Weighted Anderson clusters for a spin-1 Heisenberg strip with four sites and four triangles per cell

Each cell n ∈ ℤ has spins aₙ, bₙ, cₙ and dₙ of length 1 (ħ = 1), and

H = Σₙ [aₙ·bₙ + aₙ·cₙ + dₙ·aₙ₊₁ + aₙ·dₙ + cₙ·aₙ₊₁ + 2 (bₙ·cₙ + dₙ·bₙ₊₁) + cₙ·dₙ].

Bound the ground-state energy per cell, e, by sharing each coupling among its copies in a finite cluster, equally and then optimally.

Gaps come from the printed, rounded bounds.

If the translates of K add up to H, then e is at least K's lowest level. All bounds are verified and rounded outwards. On the consecutive sites d₁, a₂, b₂, c₂, d₂, a₃ (written d₁…a₃), equal shares give

K = a₂·b₂ + a₂·c₂ + (1/2) (d₁·a₂ + d₂·a₃) + a₂·d₂ + c₂·a₃ + 2 (b₂·c₂ + d₁·b₂) + c₂·d₂.

The lowest sectors of K begin at −9.855 for total spin 0 (15 multiplets), −9.284 for 1 (36), −8.181 for 2 (40) and −6.152 for 3 (29). So e ≥ −9.855.

The lowest multiplet has ⟨d₁·a₂⟩ = −0.46 and ⟨d₂·a₃⟩ = −0.78. To first order, moving part of a positive coupling to a copy with a higher mean raises the level. Optimizing and rounding gives

K = a₂·b₂ + a₂·c₂ + 0.9 d₁·a₂ + 0.1 d₂·a₃ + a₂·d₂ + c₂·a₃ + 2 b₂·c₂ + 2 d₁·b₂ + c₂·d₂.

The lowest sectors of K begin at −9.7600003 for total spin 0, −9.726 for 1, −8.608 for 2 and −6.462 for 3. So e ≥ −9.76001.

Matrix-product states of bond dimension χ give e ≤ −7.922 (χ = 2), −8.550 (χ = 4), −8.742 (χ = 8), −8.825 (χ = 16), −8.856 (χ = 32) and −8.864 (χ = 48). For 7 of the 11 clusters tried, picked by their results, the table has the lower bound with equal shares, that level's total spin, and the bound with optimized shares. A gap is the distance to −8.864 as a fraction of |e| ≈ 8.864.

cluster | spins | states | equal shares | total spin | gap | optimized | gap | time
c₁…d₂ | 6 | 729 | −9.450 | 1 | 6.6% | −9.450 | 6.6% | 0.03 s
a₁…c₂ | 7 | 2187 | −9.824 | 0 | 11% | −9.366 | 5.7% | 0.1 s
b₁…d₂ | 7 | 2187 | −9.738 | 0 | 9.9% | −9.419 | 6.3% | 0.1 s
c₁…a₃ | 7 | 2187 | −9.873 | 0 | 11% | −9.374 | 5.8% | 0.1 s
d₁…b₃ | 7 | 2187 | −9.824 | 0 | 11% | −9.366 | 5.7% | 0.1 s
a₁…d₂ | 8 | 6561 | −9.661 | 0 | 9.0% | −9.353 | 5.5% | 0.5 s
a₁…a₃ | 9 | 19683 | −9.701 | 0 | 9.4% | −9.074 | 2.4% | 2 s

So −9.074 ≤ e ≤ −8.864. The lower bound comes from the row a₁…a₃, by a separate certificate that is not printed. On a₁…c₂ optimizing gains 0.458. With the rest kept equal, reweighting aₙ·bₙ and aₙ·cₙ alone recovers 99.9% of the unrounded gain; bₙ·cₙ alone, 0.1% (separate gains need not add up).

On a₁…a₃, the rounded shares below, listed from left to right, prove e ≥ −9.076. This cluster's −9.074 in the table above uses the shares before rounding. At the optimum, some state of the lowest level gives all copies of a term one mean. The means are uncertified.

term | copies' means at equal shares | new shares | common mean at the optimum | trial state
aₙ·bₙ | −1.28, 0.09 | −0.02, 1.02 | 0.367 | 0.464
aₙ·cₙ | 0.31, −0.69 | 0.19, 0.81 | −0.714 | −0.825
dₙ·aₙ₊₁ | −0.18, −1.56 | 0.83, 0.17 | −0.714 | −0.826
aₙ·dₙ | −1.11, −1.35 | 0.76, 0.24 | −1.175 | −1.066
cₙ·aₙ₊₁ | −1.26, −1.09 | 0.28, 0.72 | −1.175 | −1.067
bₙ·cₙ | −1.33, −1.17 | 0.05, 1.95 | −1.448 | −1.459
dₙ·bₙ₊₁ | −1.66 | 2 | −1.454 | −1.458
cₙ·dₙ | −0.19, 0.57 | 0.51, 0.49 | 0.142 | 0.289

With coupling J on aₙ·bₙ, aₙ·cₙ, dₙ·aₙ₊₁, aₙ·dₙ, cₙ·aₙ₊₁ and cₙ·dₙ, the cluster d₁…a₃ has these rounded best shares. The upper bounds use χ ≤ 16.

J | equal-share bound | shares of dₙ·aₙ₊₁ | e ≥ | e ≤
0.25 | −6.934 | 0.25, 0 | −6.911 | −6.673
0.5 | −7.889 | 0.49, 0.01 | −7.842 | −7.372
1.5 | −11.899 | 1.25, 0.25 | −11.751 | −10.353
2 | −14.020 | 1.6, 0.4 | −13.815 | −12.015